Bottom of the lowest band, from local energies, in a face-centred cubic lattice with space group F4̄3m

A particle in the infinite continuum has H = −∇² + V, where

V = −8 C₁ + 1.5 C₂ − 2 C₃
C₁ = cos x cos y cos z
C₂ = cos 2x + cos 2y + cos 2z
C₃ = sin 3x sin y sin z + cyclic

Lengths are in units of a/2π and energies of (2πħ/a)²/2m, for a cube of side a. Reciprocal vectors G = (h, j, l) have integer entries that are all even or all odd, and |G|² = h² + j² + l². Bound the least energy E₀, which is measured from V's mean. “+ cyclic” adds the two images, under x → y → z → x, of all the terms before it in its sum.

Bounds are rounded outwards (lower ones down, upper ones up). Percentages come from the printed numbers.

Term by term V ≥ −(8×1 + 1.5×3 + 2×3) = −18.5, and subdividing the cell proves V ≥ v = −10.6. To improve on E₀ ≥ −10.6, write H = (∇ + ∇S)†·(∇ + ∇S) + ε, with S real and periodic. Here ε = V + ∇²S − |∇S|² is the local energy of exp(−S). The first term is nonnegative and annihilates exp(−S), so min ε ≤ E₀ ≤ max ε (Barta).

Build S from C₁, C₂ and C₃. Each symmetrized wave C below has −∇²C = tC, so its coefficient in ∇Cᵢ·∇Cⱼ is that in CᵢCⱼ times (tᵢ + tⱼ − t)/2.

wave | t | size at most
C₁ | 3 | 1
C₂ | 4 | 3
C₃ | 11 | 3
C₄ = sin x sin y sin z | 3 | 1
C₅ = cos(2x + 2y) + cos(2x − 2y) + cyclic | 8 | 6
C₆ = cos 3x cos y cos z + cyclic | 11 | 3
C₇ = cos 2x cos 2y cos 2z | 12 | 1
C₈ = sin 2x sin 2y sin 2z | 12 | 1
C₉ = cos 4x + cos 4y + cos 4z | 16 | 3
C₁₀ = sin 3x sin 3y sin z + cyclic | 19 | 3
C₁₁ = cos 4x cos 2y + cos 4x cos 2z + cyclic | 20 | 6
C₁₂ = cos 4x cos 2y cos 2z + cyclic | 24 | 3
C₁₃ = sin 4x sin 2y sin 2z + cyclic | 24 | 3
C₁₄ = sin 5x sin y sin z + cyclic | 27 | 3
C₁₅ = cos(4x + 4y) + cos(4x − 4y) + cyclic | 32 | 6
C₁₆ = cos 6x + cos 6y + cos 6z | 36 | 3
C₁₇ = cos 4x cos 4y cos 2z + cyclic | 36 | 3
C₁₈ = cos 6x cos 2y + cos 6x cos 2z + cyclic | 40 | 6
C₁₉ = cos 6x cos 2y cos 2z + cyclic | 44 | 3

C₁² = 1/8 + (1/8) C₂ + (1/16) C₅ + (1/8) C₇, so |∇C₁|² = 3/8 + (1/8) C₂ − (1/16) C₅ − (3/8) C₇
C₁C₂ = (3/2) C₁ + (1/2) C₆, so ∇C₁·∇C₂ = 3 C₁ − C₆
C₁C₃ = (3/8) C₈ + (1/8) C₁₃, so ∇C₁·∇C₃ = (3/8) C₈ − (5/8) C₁₃
C₂² = 3/2 + C₅ + (1/2) C₉, so |∇C₂|² = 6 − 2 C₉
C₂C₃ = (3/2) C₄ − C₃ + C₁₀ + (1/2) C₁₄, so ∇C₂·∇C₃ = 9 C₄ − 2 C₃ − 2 C₁₀ − 3 C₁₄
C₃² = 3/8 − (1/4) C₂ + (3/16) C₅ − (3/4) C₇ − (1/4) C₁₁ + (1/2) C₁₂ + (1/8) C₁₅ − (1/8) C₁₆ − (1/4) C₁₇ + (1/8) C₁₈ − (1/8) C₁₉, so |∇C₃|² = 33/8 − (9/4) C₂ + (21/16) C₅ − (15/4) C₇ − (1/4) C₁₁ − (1/2) C₁₂ − (5/8) C₁₅ + (7/8) C₁₆ + (7/4) C₁₇ − (9/8) C₁₈ + (11/8) C₁₉

For S = s₁C₁ + s₂C₂ + s₃C₃, ε has mean −0.375 s₁² − 6 s₂² − 4.125 s₃², and its terms include C₁ times −8 − 3 s₁ − 6 s₁s₂, C₂ times 1.5 − 4 s₂ − 0.125 s₁² + 2.25 s₃² and C₃ times −2 − 11 s₃ + 4 s₂s₃.

The coefficients −8/3, 0.375 and −2/11 would make ∇²S cancel V. Tuned for a term-by-term estimate, S = −1.5 C₁ + 0.06 C₂ − 0.18 C₃ gives
ε = −0.999 − 2.96 C₁ + 1.05165 C₂ − 0.0632 C₃ + 0.1944 C₄ + 0.0981 C₅ − 0.18 C₆ + 0.96525 C₇ − 0.2025 C₈ + 0.0072 C₉ − 0.0432 C₁₀ + 0.0081 C₁₁ + 0.0162 C₁₂ + 0.3375 C₁₃ − 0.0648 C₁₄ + 0.02025 C₁₅ − 0.02835 C₁₆ − 0.0567 C₁₇ + 0.03645 C₁₈ − 0.04455 C₁₉.
The waves add up to at most 10.980 in size, so E₀ ≥ −11.98, which is no better than v.

Tuned for the true minimum, S = −0.59 C₁ + 0.14 C₂ − 0.2 C₃ gives
ε = −0.4131375 − 5.7344 C₁ + 0.9864875 C₂ + 0.088 C₃ + 0.504 C₄ − 0.03074375 C₅ − 0.1652 C₆ + 0.2805375 C₇ − 0.0885 C₈ + 0.0392 C₉ − 0.112 C₁₀ + 0.01 C₁₁ + 0.02 C₁₂ + 0.1475 C₁₃ − 0.168 C₁₄ + 0.025 C₁₅ − 0.035 C₁₆ − 0.07 C₁₇ + 0.045 C₁₈ − 0.055 C₁₉.
At (π/2, π/2, π/2), ε ≈ −3.42, and subdivision proves −3.43 ≤ ε ≤ 9.1 everywhere.

Since min ε is concave in S, it can be maximized numerically, and then proved by subdivision. The listed waves join S in order of their terms' sizes in the last ε above. The shortfall is measured from the upper end of −1.800 ≤ E₀ ≤ −1.799, which Ritz's method and a Schur complement give in 784 fully symmetric functions (the ground state is positive, so it has that symmetry).

waves in S | rounded coefficients of C₁, C₂, C₃ | E₀ ≥ | relative shortfall | time
C₁, C₂ and C₃ | −0.60, 0.14, −0.20 | −3.43 | 91% | 0.7 s
+ C₄, C₁₄ | −1.3, 0.26, −0.18 | −2.81 | 56% | 5.4 s
+ C₆, C₁₀, C₁₃ | −1.2, 0.28, −0.18 | −2.42 | 35% | 0.7 s
+ C₅, C₇, C₁₇, C₁₈, C₁₉ | −0.82, 0.21, −0.15 | −2.18 | 21% | 1.0 s
+ C₈, C₉, C₁₁, C₁₂, C₁₅, C₁₆ | −1.4, 0.28, −0.15 | −2.00 | 11% | 1.0 s

Add one wave to C₁, C₂ and C₃ and optimize again, for six of the 16 others. C₄ with a rounded coefficient of 0.53 gives E₀ ≥ −3.10 (removing 20% of the shortfall), C₆ with −0.077 gives −2.98 (28%), C₇ with −0.11 gives −3.35 (4.9%), C₁₃ with 0.013 gives −3.11 (20%) and C₁₄ with −0.023 gives −2.85 (36%). C₁₀ removes little or nothing.

Second-order perturbation theory gives −8²×(1/8)/3 − 1.5²×(3/2)/4 − 2²×(3/8)/11 ≈ −3.647, which is provably too low, by about 103% of |E₀|.